A sum of squares for the cluster model in a field on a graph of six sites and ten bonds

Each site has a spin ½ with Pauli matrices X, Y, Z, and a string is a product of these. Enclose the lowest eigenvalue E₀ of
  (a) H = −4X₁Z₂Z₃ − 4Z₁X₂Z₃Z₄Z₅ − 2Z₁Z₂X₃Z₄Z₅Z₆ − 2Z₂Z₃X₄Z₅ − 4Z₂Z₃Z₄X₅Z₆ − 4Z₃Z₅X₆ − 2Y₁ − Y₂ − 2Y₃ − Y₄ − Y₅ − 2Y₆
  (b) H = −X₁Z₂Z₃ − 4Z₁X₂Z₃Z₄Z₅ − Z₁Z₂X₃Z₄Z₅Z₆ − 4Z₂Z₃X₄Z₅ − 4Z₂Z₃Z₄X₅Z₆ − Z₃Z₅X₆ − X₁ − 2X₂ − X₃ − X₄ − 2X₅ − X₆

Bounds are rounded outwards (lower ones down, upper ones up). Unless stated otherwise, percentages come from the rounded numbers as printed.

(a) Giving each term its own lowest eigenvalue, E₀ ≥ −29. The aim is to write the energy as a constant plus squares A†A, whose means cannot be negative. H is unchanged by the site permutation (1 6)(2 5). Average the ground state over the group that this generates, and write ≃ between operators that then have equal means. Then H ≃ −8X₁Z₂Z₃ − 8Z₁X₂Z₃Z₄Z₅ − 2Z₁Z₂X₃Z₄Z₅Z₆ − 2Z₂Z₃X₄Z₅ − 4Y₁ − 2Y₂ − 2Y₃ − Y₄. In A†A, two strings with real coefficients leave a cross term only if they commute, and a relative factor i reverses that. Take
  A₁ = 12 − 8Z₁X₂Z₃Z₄Z₅ − 2Z₁Z₂X₃Z₄Z₅Z₆ − 4Y₁ − Y₄ − 2Y₅ − X₁X₄Z₅
    A₁² = 234 − 192Z₁X₂Z₃Z₄Z₅ − 48Z₁Z₂X₃Z₄Z₅Z₆ − 96Y₁ − 24Y₄ − 48Y₅ − 24X₁X₄Z₅ + 32Y₂Y₃Z₆ − 16Y₁X₂Z₃Y₄ − 4Y₁Z₂X₃Y₄Z₆ + 8Y₁Y₄ + 16Y₁Y₅ + 4Y₄Y₅ ≃ 234 − 192Z₁X₂Z₃Z₄Z₅ − 48Z₁Z₂X₃Z₄Z₅Z₆ − 96Y₁ − 24Y₄ − 48Y₂ − 24X₁X₄Z₅ + 32Z₁Y₃Y₅ − 16Y₁X₂Z₃Y₄ − 4Y₁Z₂X₃Y₄Z₆ + 8Y₁Y₄ + 16Y₁Y₅ + 4Y₂Y₄
  A₂ = 2Z₃Z₅X₆ + Z₆ − iZ₃Z₅Y₆ − 2Y₄Y₅Z₆
    A₂†A₂ = 10 + 4Z₆ + 8Z₃Y₄X₅Y₆ − 2Z₃Z₅X₆ − 4Y₄Y₅ ≃ 10 + 4Z₁ + 8Y₁X₂Z₃Y₄ − 2X₁Z₂Z₃ − 4Y₂Y₄
  A₃ = 4 − Z₂Z₃X₄Z₅ − 3Z₃Z₅X₆ − Y₃
    A₃² = 27 − 8Z₂Z₃X₄Z₅ − 24Z₃Z₅X₆ − 8Y₃ + 6Z₂X₄X₆ ≃ 27 − 8Z₂Z₃X₄Z₅ − 24X₁Z₂Z₃ − 8Y₃ + 6X₁X₄Z₅
  A₄ = 4Y₁ − Y₄ − 2Y₅ − iX₁ + 4iZ₁Z₂Z₃
    A₄†A₄ = 38 − 8Y₁Y₄ − 16Y₁Y₅ − 8Z₁ − 32X₁Z₂Z₃ + 4Y₄Y₅ ≃ 38 − 8Y₁Y₄ − 16Y₁Y₅ − 8Z₁ − 32X₁Z₂Z₃ + 4Y₂Y₄
Let W = A₁² + 2A₂†A₂ + 6A₃² + A₄†A₄, and compare it with the energy term by term:
operator | coefficient in W | in 24H
X₁Z₂Z₃ | 2·(−2) + 6·(−24) − 32 = −180 | −192
Z₁X₂Z₃Z₄Z₅ | −192 | −192
Z₁Z₂X₃Z₄Z₅Z₆ | −48 | −48
Z₂Z₃X₄Z₅ | 6·(−8) = −48 | −48
Y₁ | −96 | −96
Y₂ | −48 | −48
Y₃ | 6·(−8) = −48 | −48
Y₄ | −24 | −24
X₁X₄Z₅ | −24 + 6·6 = 12 | 0
Z₁Y₃Y₅ | 32 | 0
Y₁X₂Z₃Y₄ | −16 + 2·8 = 0 | 0
Y₁Z₂X₃Y₄Z₆ | −4 | 0
Y₁Y₄ | 8 − 8 = 0 | 0
Y₁Y₅ | 16 − 16 = 0 | 0
Y₂Y₄ | 4 + 2·(−4) + 4 = 0 | 0
Z₁ | 2·4 − 8 = 0 | 0
1 | 234 + 2·10 + 6·27 + 38 = 454 | 0
So 24H ≃ W − 454 − 12X₁Z₂Z₃ − 12X₁X₄Z₅ − 32Z₁Y₃Y₅ + 4Y₁Z₂X₃Y₄Z₆. As ⟨W⟩ ≥ 0 and no string's mean exceeds 1 in size, E₀ ≥ (−454 − 12 − 12 − 32 − 4)/24 = −257/12 ≥ −21.4167.

For an upper bound, start from the state with X₁Z₂Z₃ = Z₂Z₃X₄Z₅ = Z₁X₂Z₃Z₄Z₅ = Z₃Z₅X₆ = Z₂Z₃Z₄X₅Z₆ = Z₁Z₂X₃Z₄Z₅Z₆ = 1. With c = cos θ and s = sin θ, U = exp(iθG/2) has U†PU = cP + i·sPG if P anticommutes with G. Apply U in turn for
  G = Z₁Z₂Z₃, c₁ = 40/41, s₁ = −9/41
  G = Z₃Z₅Z₆, c₂ = 40/41, s₂ = −9/41
Only products of the fixed strings have nonzero means in the starting state, so ⟨X₁Z₂Z₃⟩ = ⟨Z₁X₂Z₃Z₄Z₅⟩ = c₁ = 40/41, ⟨Z₁Z₂X₃Z₄Z₅Z₆⟩ = c₁c₂ = 1600/1681, ⟨Z₂Z₃X₄Z₅⟩ = 1, ⟨Z₂Z₃Z₄X₅Z₆⟩ = ⟨Z₃Z₅X₆⟩ = c₂ = 40/41, ⟨Y₁⟩ = −s₁ = 9/41, ⟨Y₂⟩ = ⟨Y₃⟩ = ⟨Y₄⟩ = ⟨Y₅⟩ = 0, ⟨Y₆⟩ = −s₂ = 9/41. This gives ⟨H⟩ = −4·(40/41) − 4·(40/41) − 2·(1600/1681) − 2 − 4·(40/41) − 4·(40/41) − 2·(9/41) − 2·(9/41) ≤ −20.3914.

Hence −21.4167 ≤ E₀ ≤ −20.3914, a gap of 5.0% of the trial energy's depth below the spectrum's mean (at 0). Numerically (uncertified) E₀ ≈ −20.6269, so the lower bound has 77% of the slack. Of the unrounded lower bound's slack in the ground state, in shares rounded to add up, the squares in turn hold 33%, 2%, 25%, 32%, and the leftover terms 8%.

(b) Term by term, E₀ ≥ −23. Average as before. Then H ≃ −2X₁Z₂Z₃ − 8Z₁X₂Z₃Z₄Z₅ − Z₁Z₂X₃Z₄Z₅Z₆ − 4Z₂Z₃X₄Z₅ − 2X₁ − 4X₂ − X₃ − X₄. Take
  A₁ = 15 − 2X₁Z₂Z₃ − 4Z₂Z₃X₄Z₅ − 8Z₂Z₃Z₄X₅Z₆ − 4X₂ − X₃ − X₄ − 2X₆
    A₁² = 331 − 60X₁Z₂Z₃ − 120Z₂Z₃X₄Z₅ − 240Z₂Z₃Z₄X₅Z₆ − 120X₂ − 30X₃ − 30X₄ − 60X₆ + 16X₁X₄Z₅ + 32X₁Z₄X₅Z₆ + 4X₁Z₂Z₃X₄ + 8X₁Z₂Z₃X₆ + 64Y₄Y₅Z₆ + 8Z₂Z₃Z₅ + 16Z₂Z₃X₄Z₅X₆ + 8X₂X₃ + 8X₂X₄ + 16X₂X₆ + 2X₃X₄ + 4X₃X₆ + 4X₄X₆ ≃ 331 − 60X₁Z₂Z₃ − 120Z₂Z₃X₄Z₅ − 240Z₁X₂Z₃Z₄Z₅ − 120X₂ − 30X₃ − 30X₄ − 60X₁ + 16X₁X₄Z₅ + 32Z₁X₂Z₄X₆ + 4X₁Z₂Z₃X₄ + 8X₁Z₂Z₃X₆ + 64Z₁Y₂Y₄ + 8Z₂Z₃Z₅ + 16X₁Z₂Z₃X₄Z₅ + 8X₂X₃ + 8X₂X₄ + 16X₁X₅ + 2X₃X₄ + 4X₁X₃ + 4X₁X₄
  A₂ = 4Y₂Z₃X₄Z₅ − Z₂Y₃X₄Z₅ − 4iX₁X₄Z₅ + 4iY₄Y₅Z₆ − 4Y₂Z₃Z₄X₅Z₆ − Z₂Y₃Z₄X₅Z₆ + Z₂Z₃Y₄X₅Z₆ + 2Z₂Z₃Z₄X₅Y₆ + 2iX₁Z₄X₅Z₆
    A₂†A₂ = 75 − 46Y₄Y₅Z₆ − 32X₁Z₄X₅Z₆ − 8Z₂Z₃Z₅ − 16Z₂Z₃X₄Z₅X₆ + 16X₁X₄Z₅ − 8X₂X₄ − 16X₂X₆ − 2X₃X₄ − 4X₃X₆ + 4X₄X₆ − 4X₁Z₂Z₃X₄ − 8X₁Z₂Z₃X₆ ≃ 75 − 46Z₁Y₂Y₄ − 32Z₁X₂Z₄X₆ − 8Z₂Z₃Z₅ − 16X₁Z₂Z₃X₄Z₅ + 16X₁X₄Z₅ − 8X₂X₄ − 16X₁X₅ − 2X₃X₄ − 4X₁X₃ + 4X₁X₄ − 4X₁Z₂Z₃X₄ − 8X₁Z₂Z₃X₆
  A₃ = Z₅ − 2X₁X₄Z₅ + 2X₁Z₄X₅Z₆
    A₃² = 9 − 4X₁X₄ − 8Y₄Y₅Z₆ ≃ 9 − 4X₁X₄ − 8Z₁Y₂Y₄
Let W = A₁² + A₂†A₂ + 2A₃²:
operator | in W | in 30H
X₁Z₂Z₃ | −60 | −60
Z₁X₂Z₃Z₄Z₅ | −240 | −240
Z₁Z₂X₃Z₄Z₅Z₆ | 0 | −30
Z₂Z₃X₄Z₅ | −120 | −120
X₁ | −60 | −60
X₂ | −120 | −120
X₃ | −30 | −30
X₄ | −30 | −30
X₁X₄Z₅ | 16 + 16 = 32 | 0
Z₁X₂Z₄X₆ | 32 − 32 = 0 | 0
X₁Z₂Z₃X₄ | 4 − 4 = 0 | 0
X₁Z₂Z₃X₆ | 8 − 8 = 0 | 0
Z₁Y₂Y₄ | 64 − 46 + 2·(−8) = 2 | 0
Z₂Z₃Z₅ | 8 − 8 = 0 | 0
X₁Z₂Z₃X₄Z₅ | 16 − 16 = 0 | 0
X₂X₃ | 8 | 0
X₂X₄ | 8 − 8 = 0 | 0
X₁X₅ | 16 − 16 = 0 | 0
X₃X₄ | 2 − 2 = 0 | 0
X₁X₃ | 4 − 4 = 0 | 0
X₁X₄ | 4 + 4 + 2·(−4) = 0 | 0
1 | 331 + 75 + 2·9 = 424 | 0
So 30H ≃ W − 424 − 30Z₁Z₂X₃Z₄Z₅Z₆ − 32X₁X₄Z₅ − 2Z₁Y₂Y₄ − 8X₂X₃. Thus E₀ ≥ (−424 − 30 − 32 − 2 − 8)/30 = −248/15 ≥ −16.5334.

For an upper bound, start from the state with X₁Z₂Z₃ = Z₂Z₃X₄Z₅ = Z₁X₂Z₃Z₄Z₅ = Z₃Z₅X₆ = Z₂Z₃Z₄X₅Z₆ = Z₁Z₂X₃Z₄Z₅Z₆ = 1. Apply U in turn for
  G = X₁Y₂Z₃, c₁ = 40/41, s₁ = −9/41
  G = Z₃Y₅X₆, c₂ = 40/41, s₂ = −9/41
Then ⟨X₁Z₂Z₃⟩ = ⟨Z₂Z₃Z₄X₅Z₆⟩ = c₁ = 40/41, ⟨Z₁X₂Z₃Z₄Z₅⟩ = ⟨Z₃Z₅X₆⟩ = c₂ = 40/41, ⟨Z₁Z₂X₃Z₄Z₅Z₆⟩ = ⟨Z₂Z₃X₄Z₅⟩ = c₁c₂ = 1600/1681, ⟨X₁⟩ = ⟨X₃⟩ = ⟨X₄⟩ = ⟨X₆⟩ = 0, ⟨X₂⟩ = −s₁ = 9/41, ⟨X₅⟩ = −s₂ = 9/41. This gives ⟨H⟩ = −40/41 − 4·(40/41) − 1600/1681 − 4·(1600/1681) − 4·(40/41) − 40/41 − 2·(9/41) − 2·(9/41) ≤ −15.3932.

Hence −16.5334 ≤ E₀ ≤ −15.3932, a gap of 7.4% of the trial energy's depth below the spectrum's mean (at 0). Numerically E₀ ≈ −15.7211, so the lower bound has 71% of the slack. The squares hold 10%, 34%, 9%, and the leftover terms 47%.